Three charges in a plane, odd under reflection: bounding the mean distance between particles 1 and 2 from both sides by a moment bootstrap

Particles 1, 2 and 3 move in the xy plane with masses 1, 2 and 2 and charges −1, −1 and 1.5, and their centre of mass is at rest. The distances of 1 and 2 from 3 are a and b, and from each other u. Throughout, ∇² stands for Σ∇ᵢ²/mᵢ and ∇f·∇g for Σ∇ᵢf·∇ᵢg/mᵢ, summed over the moving particles. E is the lowest level with orbital angular momentum 0 whose spatial wave function is odd under y → −y. In units with ħ = 1, in which the Coulomb energy of unit charges at unit distance is 1,
  H = −∇²/2 + V, with V = −3/(2a) − 3/(2b) + 1/u.
Take it as known from a trial state that E ≤ −0.55754. The trial state's other means are not bounds, however. The task is to bound the mean distance between particles 1 and 2 in the exact state, without a basis set.

The configurations are |a − b| ≤ u ≤ a + b. The cosines of the triangle's angles at 1, 2 and 3 are c₁ = (a² + u² − b²)/(2au), c₂ = (b² + u² − a²)/(2bu) and c = (a² + b² − u²)/(2ab). The Cartesian coordinates x₁, y₁, x₂, y₂ are measured from 3. The lowest state is unique and has no nodes beyond those that its symmetry forces, so it is χ times a function of a, b and u, where χ = x₁y₂ − y₁x₂. As ∇²χ = 0, ∇²(χf) = χΔf, where Δf = ∇²f + 2∇χ·∇f/χ. Then
  |∇a|² = 3/2, |∇b|² = 1, |∇u|² = 3/2, ∇a·∇b = c/2, ∇a·∇u = c₁, ∇b·∇u = c₂/2, Δa = 9/(2a), Δb = 3/b, Δu = 9/(2u).
The quantity to bound is the mean of O = u. In the trial state, which comes from a large variational calculation, this mean is about 6.1 (computed).

Let ψ be the lowest state, ⟨X⟩ the mean of X with weight |ψ|², and g = ∇ ln(ψ/χ). For any function f, ⟨f(H − E)⟩ = 0, which after integrating by parts reads
  ⟨f|g|²/2 + f(V − E) − Δf/4⟩ = 0.
For any vector field Y, integrating by parts gives
  ⟨Y·g + div Y/2⟩ = 0,
where div includes the weight |χ|², so that div(h∇v) = ∇h·∇v + hΔv. Here Y and ∇f must stay bounded near the charges, have no jumps, and grow at most like a power, so that no boundary term is left. The bootstrap keeps a few of these identities, forgets that they come from a wave function, and allows any probability distribution of the configuration and of g that satisfies them. The bound is the most extreme mean of any allowed distribution. An identity that this distribution already satisfies can't improve it alone. One that it violates may not either, if other distributions tie with it. To prove a bound, add the identities with multipliers, so that f and Y become sums, and κ multiplies the virial theorem, ⟨|g|²/2 − V′/2⟩ = 0, where V′ is the derivative of V with respect to a dilation, which multiplies each term by its degree in length. Completing the square in g gives
  ⟨f(V − E) − κV′/2 − Δf/4 + div Y/2 − |Y|²/(2(f + κ))⟩ ≤ 0, provided that f ≥ 0 and f + κ ≥ 0.
As f ≥ 0, this stays true with E raised to −0.55754. Call the function in these brackets U. Then if O + U ≥ C everywhere, ⟨O⟩ ≥ C, and if O − U ≤ C everywhere, ⟨O⟩ ≤ C. “Proved” means that this was verified rigorously for all configurations by Bernstein subdivision. Proved bounds are rounded outwards. Limits are for ε → 0⁺, and a vanishing probability can still add to a mean that is large there. The distributions are rounded, so they meet even the kept identities only to within about 3% of their terms.

Each round scans a list of 28 simple identities (27 for the upper bound) for single additions, taking each f with its matching Y. It also looks for groups, by adding all the identities up to some degree and, if they gain, dropping the least useful in turn. It sets aside additions that gain too little, are numerically doubtful, or would bring more than 8 new identities or 18 in all. Of the rest it keeps the one with the largest estimate of ln(old gap/new gap)/(n + 1), even if another has a better bound. Here n is the number of identities added, and the gap is to the trial state's mean of O. Any other additions shown are picked afterwards, and only if their bounds are worse and don't nearly tie. The tests on the distributions also come afterwards, and play no part in the choice.

First the lower bound. Start with (1), (2) and (3):
  (1) f = 1: ⟨|g|²⟩/2 − 3⟨1/a⟩/2 − 3⟨1/b⟩/2 + ⟨1/u⟩ − E = 0.
  (2) Y = ∇a: ⟨∇a·g⟩ + 9⟨1/a⟩/4 = 0.
  (3) Y = ∇b: ⟨∇b·g⟩ + 3⟨1/b⟩/2 = 0.
With f = 3 and Y = 2∇a + 3∇b, ⟨O⟩ ≥ 1.6 is proved.
The allowed distribution with the smallest ⟨O⟩ is about this one (computed), which no wave function has:
  probability 0.996 at a = 1/ε + 1.3, b = 1/ε + 0.3, u = 1.6 (both far away, in the same direction from 3), with g = −0.667∇a − ∇b
  probability 0.004 at a = 1/ε, b = 1/ε + 1, u = 1 (both far away, in line on the same side of 3), with g = −0.667∇a − ∇b
  probability 0.89ε at a = 5 + ε, b = ε, u = 5 (particle 2 at 3, in line on the same side of 3), with g = −0.667∇a − ∇b
  probability 0.67ε at a = ε, b = 5 + ε, u = 5 (particle 1 at 3, in line on the same side of 3), with g = −0.667∇a − ∇b

Round 1. Some of the candidate identities, tested on this distribution with E = −0.55754:
  (4) f = b: ⟨b|g|²⟩/2 − 3⟨1/b⟩/4 − 3/2 − 3⟨b/a⟩/2 + ⟨b/u⟩ − E⟨b⟩ = 0.
    Here the left side tends to +∞.
  (5) Y = b∇a: ⟨b∇a·g⟩ + 9⟨b/a⟩/4 + ⟨c⟩/4 = 0.
    Here the left side tends to −∞.
  (6) f = a: ⟨a|g|²⟩/2 − 9⟨1/a⟩/8 − 3/2 − 3⟨a/b⟩/2 + ⟨a/u⟩ − E⟨a⟩ = 0.
    Here the left side tends to +∞.
  (7) Y = a∇b: ⟨a∇b·g⟩ + 3⟨a/b⟩/2 + ⟨c⟩/4 = 0.
    Here the left side tends to −∞.
  (8) The virial theorem, from ⟨[H, G]⟩ = 0 for the generator G of dilations: ⟨|g|²⟩/2 − 3⟨1/a⟩/4 − 3⟨1/b⟩/4 + ⟨1/u⟩/2 = 0.
    Here the left side is 1.17 − 0.50 − 0.67 + 0.31 ≈ 0.31.
  (9) Y = ∇u: ⟨∇u·g⟩ + 9⟨1/u⟩/4 = 0.
    Here the left side is −0.10 + 1.41 ≈ 1.31.
  (10) Y = u∇u: ⟨u∇u·g⟩ + 3 = 0.
    Here the left side is −0.17 + 3.00 ≈ 2.83.
  (11) Y = b∇b: ⟨b∇b·g⟩ + 2 = 0.
    Here the left side tends to −∞.
Adding identities to those kept so far would give (computed):
  (9): ⟨O⟩ ≥ 2.3
  (4), (5), (6), (7), (8) and (10): ⟨O⟩ ≥ 3.6
  (4), (5) and (11): no gain (meaning under about 1% of what is left to gain)
  (8): ⟨O⟩ ≥ 2.0
Keep (4), (5), (6), (7), (8) and (10). Leaving one of them out would give, for example (computed):
  (4), (5), (6), (7) and (8) alone: ⟨O⟩ ≥ 2.3
  (4), (5), (6), (7) and (10) alone: ⟨O⟩ ≥ 3.1
With f = 3.9 + 0.9a + 0.7b, Y = (5.4 + 0.5b)∇a + (8 + a)∇b + 0.7u∇u and κ = 7, ⟨O⟩ ≥ 3.4 is proved.
One more round was tried, but did not end in a better proved bound.

Now the upper bound. Start with (1), (2) and (3).
No bound is found with these alone, so the search first adds (6), (7), (11), (12), (13), (14) and (15):
  (12) f = u: ⟨u|g|²⟩/2 − 9⟨1/u⟩/8 + 1 − 3⟨u/a⟩/2 − 3⟨u/b⟩/2 − E⟨u⟩ = 0.
  (13) Y = u∇a: ⟨u∇a·g⟩ + 9⟨u/a⟩/4 + ⟨c₁⟩/2 = 0.
  (14) Y = u∇b: ⟨u∇b·g⟩ + 3⟨u/b⟩/2 + ⟨c₂⟩/4 = 0.
  (15) Y = a∇a: ⟨a∇a·g⟩ + 3 = 0.
With f = 8.5 + 10.7a + 7.5u and Y = (23.4 − 5a + 5u)∇a + (10 + 16a − 3.7b + 2.2u)∇b, ⟨O⟩ ≤ 13.4 is proved.
The allowed distribution with the largest ⟨O⟩ is about this one (computed), which no wave function has:
  probability 0.52 at a = 14.97, b = 1.01, u = 14.24 (42° apart as seen from 3), with g = −0.072∇a − 1.01∇b
  probability 0.48 at a = 1.38, b = 4.49, u = 3.11 (in line on the same side of 3), with g = −0.688∇a − 0.479∇b
  probability 3.1ε² at a = 1/ε², b = 1/ε, u = 1/ε² + 1/ε (both far away, in line on opposite sides of 3), with g = −∇b
  probability 0.7ε at a = 1.3, b = 1/ε, u = 1/ε + 1.3 (particle 2 far away, in line on opposite sides of 3), with g = −0.667∇a + 0.2∇b
  probability 0.27ε at a = 3, b = 1/ε, u = 1/ε + 3 (particle 2 far away, in line on opposite sides of 3), with g = −0.667∇a + 0.2∇b
  probability 0.24ε² at a = 1/ε², b = 1/ε² + 1/ε, u = 1/ε (both far away, in line on the same side of 3), with g = 0.467∇a − 1.15∇b
  probability 0.17ε² at a = ε, b = ε + ε², u = ε² (both at 3, in line on the same side of 3), with g = −2.75∇a − 1.18∇b

Round 1. Some of the candidate identities, tested on this distribution with E = −0.55754:
  (9) as above.
    Here the left side is 0.363 + 0.812 ≈ 1.175.
  (16) Y = b∇u: ⟨b∇u·g⟩ + 9⟨b/u⟩/4 + ⟨c₂⟩/4 = 0.
    Here the left side is 0.32 + 1.64 + 0.03 ≈ 1.99.
  (8) as above.
    Here the left side is 0.586 − 0.287 − 0.466 + 0.180 ≈ 0.013.
  (10) as above.
    Here the left side is 0.68 + 3.00 ≈ 3.68.
  (5) as above.
    Here the left side is −4.03 + 5.01 + 0.22 ≈ 1.20.
Adding identities to those kept so far would give (computed):
  (9): ⟨O⟩ ≤ 10.9
  (16): ⟨O⟩ ≤ 12.4
  (8): no gain
  (10): ⟨O⟩ ≤ 10.9
  (5) and (10): ⟨O⟩ ≤ 9.9
  (5): ⟨O⟩ ≤ 11.5
Keep (5) and (10). With f = 13 + 11.7a + 11.3u and Y = (21.5 − 3a + 4b + 4.1u)∇a + (15 + 16a − 4.2b + 7u)∇b + 1.4u∇u, ⟨O⟩ ≤ 10.1 is proved.

Round 2. Some of the candidate identities:
  (17) f = a²: ⟨a²|g|²⟩/2 − 3 − 3⟨a²/b⟩/2 + ⟨a²/u⟩ − 3⟨a⟩/2 − E⟨a²⟩ = 0.
  (18) Y = a²∇a: ⟨a²∇a·g⟩ + 15⟨a⟩/4 = 0.
  (19) Y = a²∇b: ⟨a²∇b·g⟩ + 3⟨a²/b⟩/2 + ⟨ac⟩/2 = 0.
Adding identities to those kept so far would give (computed):
  (17), (18) and (19): ⟨O⟩ ≤ 8.5
  (8): no gain
  (9): ⟨O⟩ ≤ 9.6
  (4): no gain
Keep (17), (18) and (19). Leaving one of them out would give, for example (computed):
  (17) and (19) alone: ⟨O⟩ ≤ 8.6
With f = 8.6 + 5.1a + 7.59u + 0.7a² and Y = (11 − 1.4a + 2.3b + 2.76u + 0.05a²)∇a + (10 + 9a − 2b + 3.7u + 0.7a²)∇b + 1.2u∇u, ⟨O⟩ ≤ 8.6 is proved.
One more round was tried, but did not end in a better proved bound.

Together, 3.4 ≤ ⟨O⟩ ≤ 8.6.